A moment hierarchy for spins 3/2 on a ring of 7 linked tetrahedra

All 28 sites have spin s = 3/2. H = Σ J Sᵢ·Sⱼ over 49 bonds:
J = 1 on the path 1–2–…–28, 1–3, 1–4, 1–28, 2–4, 5–7, 5–8, 6–8, 9–11, 9–12, 10–12, 13–15, 13–16, 14–16, 17–19, 17–20, 18–20, 21–23, 21–24, 22–24, 25–27, 25–28, 26–28
It has 7.2×10¹⁶ states and 1792 site symmetries. Enclose its ground-state energy E₀.

Bounds are rounded outwards (lower ones down, upper ones up). Gaps and percentages come from the printed bounds.

Luttinger–Tisza. As a matrix, J + diag(μ) ⪰ 0 for μ = 2 on {1,4,5,8,9,12,13,16,17,20,21,24,25,28} and 1 on {2,3,6,7,10,11,14,15,18,19,22,23,26,27}. Then H + ½Σ μSᵢ² is a sum of squares, and E₀ ≥ −½Σ μ s(s+1) = −½(14×2×3.75 + 14×1×3.75) ≥ −78.750. With s² instead, unentangled states have ⟨H⟩ ≥ −47.250.

Or split H into solvable pieces and their symmetry images, and add up the minima. S(A) sums the spins on the sites A:
  0.5 S(1,2,3,4)² ≥ 0 [7 images]
  S₁·S₂₈ ≥ −(3/2)×(3/2 + 1) = −3.75; likewise S₄·S₅, S₈·S₉, S₁₂·S₁₃, S₁₆·S₁₇, S₂₀·S₂₁ and S₂₄·S₂₅
Subtract the squares' s(s+1) terms, 14×3.75 = 52.5. So E₀ ≥ −7×3.75 − 52.5 = −78.75.

Matrix-product states of spin 0 keeping 10, 30, 100 and 300 multiplets (17 s) certify E₀ ≤ −65.192, −65.959, −66.007 and −66.007. From below, minimize ⟨H⟩ over moments that obey ⟨O†O⟩ ≥ 0 for O in a growing span of operators, and two commutator conditions that any ground state meets. Quadratics are Sᵢ·Sⱼ, Sᵢ×Sⱼ and the symmetric traceless tensors SᵢᵃSⱼᵇ (also with i = j). Gaps are relative to the best trial energy, −66.007:
  the identity and the 28 spins, which is Luttinger–Tisza with the best μ (21 moments, <0.1 s): E₀ ≥ −78.750, gap 19%
  + quadratics on the 49 bonds (218 moments, 0.3 s): E₀ ≥ −67.178, gap 1.8%
  + quadratics on 91 pairs within distance 2 (495 moments, 0.9 s): E₀ ≥ −66.693, gap 1.0%
  + quadratics on all 378 pairs (1908 moments, 19 s): E₀ ≥ −66.555, gap 0.83%
  + ⟨[H, Sᵢ·Sⱼ×Sₖ]⟩ = 0 (1908 moments, 15 s): E₀ ≥ −66.520, gap 0.78%
  + ⟨[O†, [H, O]]⟩ ≥ 0 (1908 moments, 32 s): E₀ ≥ −66.428, gap 0.64%
  + Sᵢ(Sⱼ·Sₖ) and Sᵢ·Sⱼ×Sₖ on connected sites (3376 moments, 69 s): E₀ ≥ −66.103, gap 0.15%
So −2.3609 ≤ E₀/28 ≤ −2.3573. Entanglement gains at least −47.25 + 66.007 = 18.757, and the enclosure's width, 0.096, is 0.51% of that.

The quadratics gain 12.195 in reaching −66.555. That bound falls to −67.078 (4% of the gain lost) without Sᵢ·Sⱼ, falls to −75.682 (75% of the gain lost) without Sᵢ×Sⱼ and falls to −66.558 (under 1% of the gain lost) without the tensors.

Uncertified mean ⟨Sᵢ·Sⱼ⟩ in the last relaxation (trial state in brackets), for 175 of the 378 pairs:
  distance 1: −0.07 (0.00) on 28 pairs like 1–2, −2.71 (−2.84) on 7 pairs like 1–4, −2.84 (−2.84) on 7 pairs like 1–28, −3.63 (−3.75) on 7 pairs like 2–3
  distance 2: 1.80 (1.90) on 14 pairs like 1–5, 0.04 (0.00) on 28 pairs like 1–26
  distance 3: −0.02 (0.00) on 28 pairs like 1–6
  distance 4: 1.31 (1.45) on 14 pairs like 1–9
  distance 5: −0.01 (0.00) on 28 pairs like 1–10
  distance 6: 1.13 (1.29) on 14 pairs like 1–13
The pieces' gap of 19% arises as the trial state's unrounded correlations give 0.5 S(1,2,3,4)² ≈ 0.91 against 0 and S₁·S₂₈ ≈ −2.84 against −3.75.

With ⟨H⟩ at most the trial energy, quadratics and commutators certify that in any ground state ⟨Sᵢ·Sⱼ⟩, averaged over the 28 pairs like 1–2, is in [−2.17, 0.01], which leaves its sign open. Likewise S(S+1) ≤ 6.2, so the total spin is at most 2.